A lower bound from overlapping impurity models for a 12-site piece of the triangular lattice in the attractive Hubbard model

The sites, with one orbital each, lie on a triangular grid:

       1
 2   3   4   5   6   7
       8   9      10
        11  12

The 18 nearest-neighbour bonds are 2–3–4–5–6–7, 8–9, 11–12, 1–3, 1–4, 3–8, 4–8, 4–9, 5–9, 6–10, 7–10, 8–11, 9–11 and 9–12. The Hamiltonian is H = −t Σ hᵢⱼ + U Σ nᵢ↑nᵢ↓, where hᵢⱼ = Σσ (c†ᵢσ cⱼσ + h.c.) hops along a bond. Here t = 1 and U = −3, so energies are in units of t.

We bound E₀, the lowest energy of this finite lattice model with six electrons, by writing H as small impurity models plus free electrons.

Bounds are rounded outwards (lower ones down, upper ones up, after a tiny safety margin that can shift even round values). Gaps and their percentages come from the printed numbers.

The one-electron levels are −3.656, −2.158, −1.851, −0.838, −0.153, 0, 0.817, 1, 1.191, 1.693, 1.819 and 2.136, so six free electrons close a shell below a gap of 1.013. The best determinant found gives −17.938 and a Lanczos vector of spin 0 over 48,400 determinants gives E₀ ≤ −18.764. The difference, 0.826, serves as the correlation energy.

Let P be the spin-summed density matrix of free electrons at a temperature τ. For τ = 0.5, the best of seven tried for single sites, the chemical potential is −1.35 and the occupations, each rounded from its full value, are 1.98, 1.67, 1.46, 0.53, 0.17, 0.13, 0.03, 0.02, 0.01 and under 0.01 (×3). In P, site i is tied to just one other orbital, its bath fᵢ ∝ Σ Pᵢⱼcⱼ over j ≠ i. Since −3n↑n↓ = −1.5(n − 1)² − 1.5(n − 1), we take from H, for each site, the two-orbital piece −1.5(nᵢ − 1)² − vΣσ(c†ᵢσfᵢσ + h.c.) + a(nᵢ − 1) + b(Σσ f†ᵢσfᵢσ − 1), with fᵢ normalized. What remains has no interaction, and the lowest energies of all the parts add up to a lower bound, although the fᵢ overlap. A piece's lowest energy is taken over all electron numbers. Below, fᵢ is row i of 100P, rounded and without its smallest entries, for the first of the equivalent sites; v, a and b are tuned; and the slack is the piece's mean in the symmetry-averaged trial state less its bound.

sites | fᵢ ∝ | v | a | b | energy ≥ | slack
1 | 43c₃ + 36c₄ + 16c₈ + 15c₂ − 12c₁₂ − 10c₁₁ + 6c₅ | 0.6 | 0.62 | 0.21 | −2.3301 | 0.033
2 | 32c₃ + 15c₁ + 11c₄ + 9c₈ − 6c₉ − 6c₁₂ − 5c₅ − 5c₁₁ | 0.31 | 0.37 | 0.06 | −1.9301 | 0.011
3 | 44c₄ + 43c₁ + 32c₂ + 31c₈ − 11c₁₂ − 5c₆ + 4c₉ − 4c₁₁ | 0.65 | 0.45 | 0.32 | −2.2701 | 0.086
4 | 44c₃ + 37c₈ + 36c₁ + 32c₉ + 31c₅ + 11c₂ + 7c₆ + 7c₁₁ | 0.72 | 0.55 | 0.35 | −2.4060 | 0.069
5 | 33c₆ + 32c₉ + 31c₄ + 14c₇ + 14c₁₀ + 11c₈ + 6c₁ + 6c₁₂ − 5c₂ + 5c₁₁ | 0.42 | 0.26 | 0.14 | −1.9058 | 0.050
6 | 51c₇ + 51c₁₀ + 33c₅ + 7c₄ + 6c₉ − 5c₃ − 5c₁₁ − 4c₈ | 0.89 | 0.65 | 0.54 | −2.6901 | 0.017
7, 10 | 51c₆ + 48c₁₀ + 14c₅ − 4c₈ − 3c₁₁ | 0.63 | 0.49 | 0.27 | −2.2645 | 0.014
8 | 38c₉ + 37c₄ + 32c₁₁ + 31c₃ + 18c₁₂ + 16c₁ + 11c₅ + 9c₂ − 4c₆ − 4c₇ − 4c₁₀ | 0.71 | 0.26 | −0.17 | −2.4944 | 0.059
9 | 46c₁₁ + 39c₁₂ + 38c₈ + 32c₄ + 32c₅ − 6c₂ + 6c₆ + 4c₃ | 0.78 | 0.6 | 0.41 | −2.5101 | 0.086
11 | 46c₉ + 42c₁₂ + 32c₈ − 10c₁ + 7c₄ − 5c₂ + 5c₅ − 5c₆ − 4c₃ − 3c₇ − 3c₁₀ | 0.52 | 0.35 | 0.21 | −2.0601 | 0.066
12 | 42c₁₁ + 39c₉ + 18c₈ − 12c₁ − 11c₃ − 6c₂ + 6c₅ | 0.55 | 0.48 | 0.19 | −2.1792 | 0.031

The 12 pieces add up to at least −27.305. H's one-body matrix less theirs has eigenvalues e = −2.328, −1.335, −1.183, −1.176, −1.110, −1.040, −0.778, −0.456, −0.128, 0.064, 0.314 and 0.787, and the remainder is Σ e(n − 1) over those orbitals, plus (U/2)(6 − 12) = 9. With 6 electrons Σ e(n − 1) is at least −1.324, so E₀ ≥ 9 − 1.324 − 27.305 = −19.629. The 12 pieces' slacks add up to 0.536, which is 62% of the 0.865 between this and the upper bound. The pieces take so much hopping that the gap at the Fermi level shrinks from 1.013 to 0.007 in the remainder.

With P unrounded, τ sets how far the baths reach. A piece can also be a bond with its baths (orthogonalized to it and each other), any one-body terms and tuned shares of U. Each bound is found and verified in about 0.3 s for sites and 2.2 s for bonds, and gaps are shares of the correlation energy.

τ | neighbours' share of Σ Pᵢⱼ², i ≠ j | E₀ ≥ from 12 sites | gap | E₀ ≥ from 18 bonds | gap
0.1 | 82% | −20.217 | 176% | −19.103 | 41%
0.2 | 85% | −20.016 | 152% | −19.102 | 41%
0.3 | 88% | −19.777 | 123% | −19.097 | 40%
0.5 | 92% | −19.564 | 97% | −19.061 | 36%
0.7 | 95% | −19.583 | 99% | −19.031 | 32%
1 | 96% | −19.745 | 119% | −19.033 | 33%
2 | 98% | −19.913 | 139% | −19.082 | 38%

Without baths, the bounds and gaps are −24.331 (674%) for sites, −21.568 (339%) for bonds and −20.269 (182%) for triples. At best, −19.031 ≤ E₀ ≤ −18.764. At other U, the best of those temperatures give:

U | best determinant | E₀ ≤ | τ | E₀ ≥ from sites | gap | τ | E₀ ≥ from bonds | gap
−0.5 | −15.7472 | −15.7683 | 0.1 | −15.7986 | 144% | 0.1 | −15.7773 | 43%
−1 | −16.168 | −16.255 | 0.1 | −16.391 | 156% | 0.1 | −16.291 | 41%
−2 | −17.029 | −17.392 | 0.5 | −17.855 | 128% | 0.7 | −17.540 | 41%
−4 | −19.072 | −20.378 | 0.7 | −21.457 | 83% | 1 | −20.749 | 28%
−8 | −27.409 | −28.865 | 2 | −30.352 | 102% | 2 | −29.392 | 36%